Proving the ground-state spin of a Möbius ladder with 3 rungs as a hopping varies

The six sites have one orbital each, and the nine bonds are 1–2–3–4–5–6, 1–4, 1–6, 2–5 and 3–6. The Hamiltonian is H = −t Σ hᵢⱼ + U Σ nᵢ↑nᵢ↓, where hᵢⱼ = Σσ (c†ᵢσ cⱼσ + h.c.) hops along a bond. Here t = 1 and U = 12, so energies are in units of t.

Let H(λ) be this Hamiltonian with the hopping on 1–2 multiplied by λ. E(S) is the finite model's lowest energy with four electrons and total spin S. Which spin is lowest at each point of 0.2 ≤ λ ≤ 1?

Lower bounds are rounded down (after a tiny safety margin that can shift even round values), intervals where the spin is proved are rounded inwards, and those that contain a crossing outwards. Percentages come from the printed intervals.

Values on a grid prove nothing in between, but each E is a minimum of functions linear in λ, and so is concave. It therefore lies above the chord through any two lower bounds, between their points, and below the straight line ⟨H(λ)⟩ of any one trial state, whose slope is that state's hopping energy on the scaled bonds per unit λ. The lower bounds below come from verified Cholesky factorizations (the numbers of multiplets are 105 for S = 0 and 105 for S = 1; 0.1 s in all), and the lines from the lowest state at each point, rounded upwards.

λ | E(0) ≥ | line above E(0) | E(1) ≥ | line above E(1) | other spins ≥
0.2 | −4.2136 | −4.2925 + 0.3952λ | −4.1402 | −4.1847 + 0.2234λ | −3.3527
0.5 | −4.1185 | −4.2355 + 0.2344λ | −4.0985 | −4.1206 + 0.0444λ | −3.2016
0.6 | −4.0980 | −4.2022 + 0.1739λ | −4.0977 | −4.0789 − 0.0312λ | −3.1560
0.7 | −4.0838 | −4.1604 + 0.1096λ | −4.1051 | −4.0232 − 0.1168λ | −3.1129
1 | −4.0827 | −3.4624 − 0.6201λ | −4.1845 | −3.673 − 0.5114λ | −3.0001

The lines above E(1) from λ = 0.7 and 1 meet at λ ≈ 0.8875, at a height of −4.1269. The nearest rival chord, under E(0), is at −4.0831 there and clears both ends too, so S = 1 on that whole interval. Between λ = 0.5 and 0.6, the chord under E(1) minus the line −4.2355 + 0.2344λ above E(0) goes from 0.0198 to −0.00284, which gives S = 0 from 0.5 up to 0.587. Between λ = 0.7 and 0.6, the chord under E(0) minus the line −4.0232 − 0.1168λ above E(1) goes from 0.02116 to −0.00472, which gives S = 1 from 0.7 down to 0.619. The points were chosen one at a time, each near the middle of a long stretch that was still open. Using every interval's chords and the lines from its two ends, they decide this much:

point added | proved | share of the range left open
0.2 and 1 | S = 0 on (0.2, 0.362); S = 1 on (0.85, 1) | 61%
0.5 | S = 0 on (0.2, 0.548); S = 1 on (0.826, 1) | 35%
0.7 | S = 0 on (0.2, 0.574); S = 1 on (0.628, 1) | 6.8%
0.6 | S = 0 on (0.2, 0.6006); S = 1 on (0.6022, 1) | 0.20%

The singlet and the triplet cross somewhere in 0.6006 ≤ λ ≤ 0.6022. At λ = 0.6 their lines' slopes are 0.1739 and −0.0312, so raising λ favours the triplet.